An exciton in one subband of a thick well in a magnetic field

The attraction v is the mean of 1/√(r² + z²) over a Gaussian separation z with standard deviation w = 0.1. In excitonic units the relative motion in the continuum plane has H = −½∇² + V, with V = −v + 0.0078125r² for equal masses and zero pseudomomentum in a field B = 0.25. Enclose E, the lowest level with angular momentum m = 1.

Bounds are rounded outwards (lower ones down, upper ones up), and coefficients so as to lower each tangent and raise the parabola. Gaps and percentages come from the printed numbers.

On radial functions, with measure r dr, H = −½(d²/dr² + (1/r)d/dr) + 0.5/r² + V. Near 0, v ≈ 7.979 ln(0.2119/r), and far out v ≈ 1/r − 0.005/r³. Since V ≥ −1/r, the Coulomb level with no nodes, n = 3/2, gives E ≥ −1²/(2·1.5²) = −2/9. V is convex in 1/r, so it lies above its tangent at r = 2, 0.0925 − 1.122/r. Hence E ≥ 0.0925 − 1.122²/(2·1.5²) ≥ −0.1873. V is concave in r², so it lies below the parabola −0.5167 + 0.02828r² that touches at r = 2.9. Its frequency is ω = √0.05656, so E ≤ −0.5167 + 2ω ≤ −0.041.

The positive function ψ = r (r + 28)^(53.2) exp(−2.53r) has
  Hψ/ψ = V − 3.20045 + 0.945/r + 137.446/(r + 28) − 1388.52/(r + 28)².
Interval arithmetic shows that this exceeds −0.161 everywhere, so by Barta's theorem E does too.
Some values, each from the unrounded v:
r | r·v | V | tangent | parabola | Hψ/ψ
0.07 | 0.703 | −10.0 | −15.9 | −0.517 | 3.39
0.2 | 0.913 | −4.57 | −5.52 | −0.516 | 0.0870
0.6 | 0.987 | −1.64 | −1.78 | −0.507 | −0.159
1 | 0.995 | −0.987 | −1.03 | −0.488 | −0.154
2 | 0.999 | −0.468 | −0.469 | −0.404 | −0.157
4 | 1.00 | −0.125 | −0.188 | −0.0642 | −0.150
6 | 1.00 | 0.115 | −0.0945 | 0.501 | −0.0870
10 | 1.00 | 0.681 | −0.0197 | 2.31 | 0.231

Temple's E ≥ ⟨H⟩ − variance/(ρ − ⟨H⟩) needs a floor ρ under all but one level of m = 1. The tangent at r = 3.7, with n = 5/2, gives 0.3206 − 1.791²/(2·2.5²) ≥ 0.0639. That is used as ρ. The trial φ = r (1 + 1.1r)exp(−1.1r) has Hφ = r (2.42 − 0.6655r)exp(−1.1r) + Vφ, so ⟨H⟩ ≈ 0.3025 − 0.5115 + 0.0565 = −0.1525, the first term being kinetic, with variance 0.00846. Subtracting 0.00846/0.216 gives E ≥ −0.192.

Lehmann's and Ritz's bounds from r (1 + αr)exp(−αr), with a geometric sequence of α chosen afresh in each row. The moments (uncertified) are Ritz's, and the variance is that of the mixture with the highest Temple bound. Gaps are relative to the last ⟨v⟩.
functions | first α | ratio | ⟨r⟩ | ⟨v⟩ | variance | lower | upper | gap/⟨v⟩ | seconds, given the α
1 | 1.1 | – | 2.45 | 0.511 | 0.0085 | −0.192 | −0.152 | 0.076 | 0.008
2 | 1 | 3 | 2.61 | 0.496 | 0.0019 | −0.1597 | −0.1509 | 0.017 | 0.008
3 | 1.2 | 1.5 | 2.40 | 0.528 | 0.0010 | −0.1586 | −0.1539 | 0.0090 | 0.01
5 | 0.5 | 2 | 2.46 | 0.520 | 4.5e-4 | −0.1553 | −0.1536 | 0.0032 | 0.02
8 | 1 | 1.3 | 2.42 | 0.524 | 2.7e-5 | −0.15430 | −0.15417 | 2.5e-4 | 0.03
12 | 0.7 | 1.3 | 2.42 | 0.524 | 1.7e-6 | −0.1541830 | −0.1541751 | 1.5e-5 | 0.04
17 | 0.4 | 1.3 | 2.42 | 0.524 | 8.6e-8 | −0.15417568 | −0.15417528 | 7.6e-7 | 0.1

So −0.15417568 ≤ E ≤ −0.15417528. Half of the variance comes from r < 0.30 with one function, and from r < 0.50 with 17. Relative to ⟨v⟩, the earlier lower bounds fall short of the best upper one by 13% (Coulomb), 6.3% (tangent) and 1.3% (Barta).

Varying w:
w | tangent | parabola | lower | upper
0.035 | −0.1878 | −0.0412 | −0.15616 | −0.15612
0.07 | −0.1877 | −0.041 | −0.15527 | −0.15525
0.1 | −0.1873 | −0.041 | −0.15418 | −0.15417
0.14 | −0.1865 | −0.0408 | −0.15238 | −0.15237
0.28 | −0.1833 | −0.0396 | −0.14409 | −0.14408